A sum of squares for free fermions on a graph of five sites and seven bonds

The c are fermion operators, and n = c†c. There are N particles. Enclose the lowest eigenvalue E₀ of
  (a) H = (2c†₁c₂ − 2c†₁c₃ − c†₂c₃ + 2c†₂c₄ + 2c†₂c₅ − 2c†₃c₄ − 2c†₃c₅ + h.c.); N = 2
  (b) H = (c†₁c₂ + c†₁c₃ − 3c†₂c₃ + c†₂c₄ + c†₂c₅ + c†₃c₄ + c†₃c₅ + h.c.); N = 3
  (c) H = n₂ + n₃ − (c†₁c₂ + c†₁c₃ − 2c†₂c₃ + c†₂c₄ + c†₂c₅ + c†₃c₄ + c†₃c₅ + h.c.); N = 2

Bounds are rounded outwards (lower ones down, upper ones up). Unless stated otherwise, percentages come from the rounded numbers as printed.

(a) The aim is to write the energy as a constant plus squares A†A, whose means cannot be negative. H is unchanged by complex conjugation and the site permutations (1 4 5) and (1 4). Average the ground state over the group that these generate, and write ≃ between operators that then have equal means. Then H ≃ 12c†₁c₂ − 12c†₁c₃ − 2c†₂c₃. Take
  A₁ = 6c₁ + 5c₂ − 5c₃ + 6c₄
    A₁†A₁ = 36n₁ + 25n₂ + 25n₃ + 36n₄ + (30c†₁c₂ − 30c†₁c₃ + 36c†₁c₄ − 25c†₂c₃ + 30c†₂c₄ − 30c†₃c₄ + h.c.) ≃ 72n₁ + 25n₂ + 25n₃ + 120c†₁c₂ − 120c†₁c₃ + 72c†₁c₄ − 50c†₂c₃
  A₂ = c†₁ − c†₂ + c†₃ + c†₄ + c†₅
    A₂†A₂ = 5 − n₁ − n₂ − n₃ − n₄ − n₅ + (c†₁c₂ − c†₁c₃ − c†₁c₄ − c†₁c₅ + c†₂c₃ + c†₂c₄ + c†₂c₅ − c†₃c₄ − c†₃c₅ − c†₄c₅ + h.c.) ≃ 5 − 3n₁ − n₂ − n₃ + 6c†₁c₂ − 6c†₁c₃ − 6c†₁c₄ + 2c†₂c₃
  (Σn − 2) ≃ −2 + 3n₁ + n₂ + n₃, whose mean is 0
Let W = A₁†A₁ + 12A₂†A₂ − 13(Σn − 2), and compare it with the energy term by term:
operator | coefficient in W | in 16H
c†₁c₂ | 120 + 12·6 = 192 | 192
c†₁c₃ | −120 + 12·(−6) = −192 | −192
c†₂c₃ | −50 + 12·2 = −26 | −32
n₁ | 72 + 12·(−3) − 13·3 = −3 | 0
c†₁c₄ | 72 + 12·(−6) = 0 | 0
n₂ | 25 + 12·(−1) − 13 = 0 | 0
n₃ | 25 + 12·(−1) − 13 = 0 | 0
1 | 12·5 − 13·(−2) = 86 | 0
So 16H ≃ W − 86 + 3n₁ − 6c†₂c₃. As ⟨W⟩ ≥ 0 and products of n's have means in [0, 1] and the other terms in [−½, ½], E₀ ≥ (−86 − 3)/16 = −89/16 = −5.5625.

For an upper bound, take the state (unnormalized; a ket lists its sites' occupations, and its own creation operators stand in the order of those sites):
  |11000⟩ + |10100⟩ − 2|01100⟩ − |01010⟩ − |01001⟩ − |00110⟩ − |00101⟩ on sites 1, 2, 3, 4 and 5, with ⟨c†₁c₂⟩ = ⟨c†₂c₄⟩ = ⟨c†₂c₅⟩ = −1/5, ⟨c†₁c₃⟩ = ⟨c†₃c₄⟩ = ⟨c†₃c₅⟩ = 1/5, ⟨c†₂c₃⟩ = 3/10
This gives 12·(−1/5) − 12·(1/5) − 2·(3/10) = −27/5 from the hopping. So ⟨H⟩ = −27/5 = −5.4.

Hence −5.5625 ≤ E₀ ≤ −5.4, a gap of 3.0% of the energy that the trial state gains by hopping (5.4). Numerically (uncertified) E₀ ≈ −5.4244, so the lower bound has 85% of the slack. Of the unrounded lower bound's slack in the ground state, in shares rounded to add up, the squares in turn hold 7%, 7%, and the leftover terms 86%.

(b) H is unchanged by complex conjugation and the site permutations (1 4 5), (1 4) and (2 3). Average the ground state over the group that these generate, and write ≃ between operators that then have equal means. Then H ≃ 12c†₁c₂ − 6c†₂c₃. Take
  A₁ = c₂ − c₃
    A₁†A₁ = n₂ + n₃ − (c†₂c₃ + h.c.) ≃ 2n₂ − 2c†₂c₃
  A₂ = 2c†₂ + 2c†₃ − 3c†₄
    A₂†A₂ = 17 − 4n₂ − 4n₃ − 9n₄ − (4c†₂c₃ − 6c†₂c₄ − 6c†₃c₄ + h.c.) ≃ 17 − 9n₁ − 8n₂ + 24c†₁c₂ − 8c†₂c₃
  (Σn − 3) ≃ −3 + 3n₁ + 2n₂, whose mean is 0
Let W = A₁†A₁ + A₂†A₂ + 3(Σn − 3):
operator | in W | in 2H
c†₁c₂ | 24 | 24
c†₂c₃ | −2 − 8 = −10 | −12
n₂ | 2 − 8 + 3·2 = 0 | 0
n₁ | −9 + 3·3 = 0 | 0
1 | 17 + 3·(−3) = 8 | 0
So 2H ≃ W − 8 − 2c†₂c₃. Thus E₀ ≥ (−8 − 1)/2 = −9/2 = −4.5.

For an upper bound, take the state:
  3|11010⟩ − 3|11001⟩ + 3|10110⟩ − 3|10101⟩ + 4|10011⟩ − 3|01011⟩ − 3|00111⟩ on sites 1, 2, 3, 4 and 5, with ⟨c†₁c₂⟩ = ⟨c†₁c₃⟩ = ⟨c†₂c₄⟩ = ⟨c†₂c₅⟩ = ⟨c†₃c₄⟩ = ⟨c†₃c₅⟩ = −6/35, ⟨c†₂c₃⟩ = 27/70
This gives 12·(−6/35) − 6·(27/70) = −153/35 from the hopping. So ⟨H⟩ = −153/35 ≤ −4.3714.

Hence −4.5 ≤ E₀ ≤ −4.3714, a gap of 2.9% of the energy that the trial state gains by hopping (4.371). Numerically E₀ ≈ −4.3723, so the lower bound has over 99% of the slack. The squares hold 0%, 6%, and the leftover terms 94%.

(c) Average as before. Then H ≃ 2n₂ − 12c†₁c₂ + 4c†₂c₃. Take
  A₁ = 7c₁ − 6c₂ − 6c₃ + c₅
    A₁†A₁ = 49n₁ + 36n₂ + 36n₃ + n₅ − (42c†₁c₂ + 42c†₁c₃ − 7c†₁c₅ − 36c†₂c₃ + 6c†₂c₅ + 6c†₃c₅ + h.c.) ≃ 50n₁ + 72n₂ − 192c†₁c₂ + 14c†₁c₄ + 72c†₂c₃
  A₂ = 3c†₁ + 5c†₂ + 3c†₄ + 3c†₅
    A₂†A₂ = 52 − 9n₁ − 25n₂ − 9n₄ − 9n₅ − (15c†₁c₂ + 9c†₁c₄ + 9c†₁c₅ + 15c†₂c₄ + 15c†₂c₅ + 9c†₄c₅ + h.c.) ≃ 52 − 27n₁ − 25n₂ − 90c†₁c₂ − 54c†₁c₄
  (Σn − 2) ≃ −2 + 3n₁ + 2n₂, whose mean is 0
Let W = 4A₁†A₁ + A₂†A₂ − 58(Σn − 2):
operator | in W | in 72H
c†₁c₂ | 4·(−192) − 90 = −858 | −864
c†₂c₃ | 4·72 = 288 | 288
n₂ | 4·72 − 25 − 58·2 = 147 | 144
n₁ | 4·50 − 27 − 58·3 = −1 | 0
c†₁c₄ | 4·14 − 54 = 2 | 0
1 | 52 − 58·(−2) = 168 | 0
So 72H ≃ W − 168 + n₁ − 3n₂ − 6c†₁c₂ − 2c†₁c₄. Thus E₀ ≥ (−168 − 3 − 3 − 1)/72 = −175/72 ≥ −2.4306.

For an upper bound, take the state:
  3|11000⟩ − 3|10100⟩ − 4|01100⟩ − 3|01010⟩ − 3|01001⟩ + 3|00110⟩ + 3|00101⟩ on sites 1, 2, 3, 4 and 5, with ⟨c†₁c₂⟩ = ⟨c†₁c₃⟩ = ⟨c†₂c₄⟩ = ⟨c†₂c₅⟩ = ⟨c†₃c₄⟩ = ⟨c†₃c₅⟩ = 6/35, ⟨c†₂c₃⟩ = −27/70, ⟨n₂⟩ = ⟨n₃⟩ = 43/70
This gives −12·(6/35) + 4·(−27/70) = −18/5 from the hopping and 2·(43/70) = 43/35 from the site terms. So ⟨H⟩ = −83/35 ≤ −2.3714.

Hence −2.4306 ≤ E₀ ≤ −2.3714, a gap of 1.6% of the energy that the trial state gains by hopping (3.6). Numerically E₀ ≈ −2.3723, so the lower bound has 98% of the slack. The squares hold 1%, 7%, and the leftover terms 92%.